Sobolev-type inequalities for a quadratic-plus-quartic potential in three dimensions

(a) A particle in three dimensions has H = −∇² + V with V = r⁴/4 + 4r² (ħ²/2m = 1). E₀ is its lowest energy. Bound E₀ from below by integrals over the classically allowed region.
(b) As in (a), with V = r⁴ + 4r².
(c) As in (a), with V = 2r⁴ + 4r².

Bounds are rounded outwards (lower ones down, upper ones up), and integrals are rounded up. Gaps and percentages come from the rounded numbers as printed.

(a) The ground state has no node, so work among radial states. Here ∇²ψ = ψ″ + 2ψ′/r, with weight r².

On the line, a well −v binds with energy at most κ², where κ^(2p − 1) = Cₚ∫vᵖ, C₁ = 1/2, C₂ = 3/16 and C₃ = 5/36 (Keller's sharp form of Sobolev's inequality). In the variable ln r, H ≥ μ says that the well r²(μ − V) binds with κ ≤ 1/2. V increases, so for μ = V(R) it is enough that Cₚ∫r^(2p − 1)(μ − V)ᵖ dr over (0, R) is at most (1/2)^(2p − 1).

With r = Rs, μ − V = a(1 − s⁴) + b(1 − s²), where a = R⁴/4 and b = 4R². Let Iₚ = ∫r^(2p − 1)(μ − V)ᵖ over (0, R).

I₁ = R²(a/3 + b/4) = R⁶/12 + R⁴. At R = 0.95, with each term rounded up, that is at most 0.0613 + 0.8146 = 0.8759, within the allowed 1, so E₀ ≥ (1/4)·0.95⁴ + 4·0.95² > 3.813.

I₂ = R⁴(a²/12 + 7ab/60 + b²/24) = R¹²/192 + 7R¹⁰/60 + 2R⁸/3. At R = 0.95, with each term rounded up, that is at most 0.0029 + 0.0699 + 0.4423 = 0.5151, within the allowed 2/3, so E₀ ≥ (1/4)·0.95⁴ + 4·0.95² > 3.813.

I₃ = R⁶(8a³/315 + 29a²b/560 + ab²/28 + b³/120) = R¹⁸/2520 + 29R¹⁶/2240 + R¹⁴/7 + 8R¹²/15. At R = 0.9, with each term rounded up, that is at most 0.0001 + 0.0024 + 0.0327 + 0.1507 = 0.1859, within the allowed 9/40, so E₀ ≥ (1/4)·0.9⁴ + 4·0.9² > 3.404.

Upper bound. The mean energy of any trial state is at least E₀. The state ψ = e^(−ar²/2) has ⟨rⁿ⁺²⟩/⟨rⁿ⟩ = (n + 3)/(2a), and kinetic energy 3a/2. So ⟨H⟩ = 3a/2 + 15/(16a²) + 6/a, which has a minimum near a = 2.14, and a = 2 gives E₀ ≤ 3 + 15/64 + 3 = 399/64 < 6.235.

So 3.813 ≤ E₀ ≤ 6.235, a gap of 39% of the zero-point energy. Numerically (uncertified) E₀ ≈ 6.2172. On the same scale the lower bounds 3.813, 3.813 and 3.404 miss it by 39%, 39% and 45%, and the upper by 0.29%.

(b) With r = Rs, μ − V = a(1 − s⁴) + b(1 − s²), where a = R⁴ and b = 4R².

I₁ = R²(a/3 + b/4) = R⁶/3 + R⁴. At R = 0.93, with each term rounded up, that is at most 0.2157 + 0.7481 = 0.9638, within the allowed 1, so E₀ ≥ 0.93⁴ + 4·0.93² > 4.20.

I₂ = R⁴(a²/12 + 7ab/60 + b²/24) = R¹²/12 + 7R¹⁰/15 + 2R⁸/3. At R = 0.93, with each term rounded up, that is at most 0.0349 + 0.2259 + 0.3731 = 0.6339, within the allowed 2/3, so E₀ ≥ 0.93⁴ + 4·0.93² > 4.20.

I₃ = R⁶(8a³/315 + 29a²b/560 + ab²/28 + b³/120) = 8R¹⁸/315 + 29R¹⁶/140 + 4R¹⁴/7 + 8R¹²/15. At R = 0.85, with each term rounded up, that is at most 0.0014 + 0.0154 + 0.0588 + 0.0759 = 0.1515, within the allowed 9/40, so E₀ ≥ 0.85⁴ + 4·0.85² > 3.41.

Upper bound. The state ψ = e^(−ar²/2) has ⟨rⁿ⁺²⟩/⟨rⁿ⟩ = (n + 3)/(2a), and kinetic energy 3a/2. So ⟨H⟩ = 3a/2 + 15/(4a²) + 6/a, which has a minimum near a = 2.46, and a = 5/2 gives E₀ ≤ 15/4 + 3/5 + 12/5 = 27/4 = 6.75.

So 4.20 ≤ E₀ ≤ 6.75, a gap of 38% of the zero-point energy. Numerically (uncertified) E₀ ≈ 6.740. On the same scale the lower bounds 4.20, 4.20 and 3.41 miss it by 38%, 38% and 49%, and the upper by 0.15%.

(c) With r = Rs, μ − V = a(1 − s⁴) + b(1 − s²), where a = 2R⁴ and b = 4R².

I₁ = R²(a/3 + b/4) = 2R⁶/3 + R⁴. At R = 0.89, with each term rounded up, that is at most 0.3314 + 0.6275 = 0.9589, within the allowed 1, so E₀ ≥ 2·0.89⁴ + 4·0.89² > 4.423.

I₂ = R⁴(a²/12 + 7ab/60 + b²/24) = R¹²/3 + 14R¹⁰/15 + 2R⁸/3. At R = 0.89, with each term rounded up, that is at most 0.0824 + 0.2911 + 0.2625 = 0.636, within the allowed 2/3, so E₀ ≥ 2·0.89⁴ + 4·0.89² > 4.423.

I₃ = R⁶(8a³/315 + 29a²b/560 + ab²/28 + b³/120) = 64R¹⁸/315 + 29R¹⁶/35 + 8R¹⁴/7 + 8R¹²/15. At R = 0.8, with each term rounded up, that is at most 0.0037 + 0.0234 + 0.0503 + 0.0367 = 0.1141, within the allowed 9/40, so E₀ ≥ 2·0.8⁴ + 4·0.8² = 2112/625 > 3.379.

Upper bound. The state ψ = e^(−ar²/2) has ⟨rⁿ⁺²⟩/⟨rⁿ⟩ = (n + 3)/(2a), and kinetic energy 3a/2. So ⟨H⟩ = 3a/2 + 15/(2a²) + 6/a, which has a minimum near a = 2.76, and a = 8/3 gives E₀ ≤ 4 + 135/128 + 9/4 = 935/128 < 7.305.

So 4.423 ≤ E₀ ≤ 7.305, a gap of 40% of the zero-point energy. Numerically (uncertified) E₀ ≈ 7.2790. On the same scale the lower bounds 4.423, 4.423 and 3.379 miss it by 39%, 39% and 54%, and the upper by 0.36%.